A ring of 15 squares around 1/2 of a flux quantum

A B C D ·
E ○ ○ F G
H I ○ J ·
K L M N O

A flux f = 1/2 threads the hole ○, and the lettered unit squares are field-free, with Neumann walls. Bound the lowest eigenvalue λ₁ of the continuum magnetic Laplacian.

Bounds, including those on the difference between two levels, are rounded outwards (lower ones down, upper ones up). Gaps and that difference come from the printed bounds.

For an upper bound, let ψ have constant modulus, and let its phase change only across the strips from the hole to the outside: B, C, E, J and M of length 1; FG, HI and IL of length 2. They cross at right angles in I, and add like resistors, to Σ1/length = 13/2, so λ₁ ≤ π²/(15×13/2) ≤ 0.102.

From below, split ψ into its means on the squares and a remainder, which costs at least π². That gives 1/λ₁ ≤ 1/a + 1/π², where a is the lowest level of the squares' graph Laplacian, with the phase π on LM. Less 0.0516, that matrix has these Gaussian pivots:

square | neighbours | diagonal | pivot
A | B E | 1.9484 | 1.948
B | A C | 1.9484 | 1.435
C | B D | 1.9484 | 1.252
D | C F | 1.9484 | 1.149
E | A H | 1.9484 | 1.078
F | D G J | 2.9484 | 2.021
G | F | 0.9484 | 0.454
H | E I K | 2.9484 | 1.966
I | H L | 1.9484 | 1.440
J | F N | 1.9484 | 0.875
K | H L | 1.9484 | 1.229
L | I K M | 2.9484 | 0.721
M | L N | 1.9484 | 0.562
N | J M O | 2.9484 | 1.055
O | N | 0.9484 | 0.00073

All 15 are positive, so a > 0.0516 and λ₁ ≥ 0.0513. On Crouzeix–Raviart triangles of diameter h:

h | edges | Liu's bound | linear Ritz | gap/Ritz | time
1 | 104 | 0.0568 | 0.0704 | 19% | 20 ms
1/2 | 388 | 0.0602 | 0.0657 | 8.4% | 20 ms
1/4 | 1496 | 0.0617 | 0.0639 | 3.4% | 50 ms
1/8 | 5872 | 0.06233 | 0.06319 | 1.4% | 0.2 s

Given Liu's bound on a higher level, Lehmann–Goerisch with quartic elements encloses two.

f | graph bound | given | λ₁ | λ₂ | strips' bound
1/16 | 0.000933 | λ₃ ≥ 0.32 | 0.001139 to 0.001140 | 0.2333 to 0.2335 | π²/6240 ≤ 0.00159
1/8 | 0.00372 | λ₃ ≥ 0.347 | 0.004551 to 0.004552 | 0.2100 to 0.2101 | π²/1560 ≤ 0.00633
1/4 | 0.0147 | λ₃ ≥ 0.408 | 0.01810 to 0.01811 | 0.1595 to 0.1596 | π²/390 ≤ 0.0254
3/8 | 0.0327 | λ₃ ≥ 0.468 | 0.04013 to 0.04014 | 0.1137 to 0.1138 | 3π²/520 ≤ 0.0570
7/16 | 0.0437 | λ₃ ≥ 0.492 | 0.05348 to 0.05349 | 0.09436 to 0.09437 | 49π²/6240 ≤ 0.0776
1/2 | 0.0513 | λ₃ ≥ 0.502 | 0.06274 to 0.06276 | 0.08307 to 0.08308 | 2π²/195 ≤ 0.102

At f = 1/2 they avoid crossing by 0.0203 to 0.0204, and the lower quartic state has these probabilities, in percent and uncertified:

 1.6  0.3  0.6  2.5    ·
 4.3    ○    ○  5.1  5.6
 8.0  9.4    ○  8.4    ·
 9.9 10.5 11.0 11.0 11.8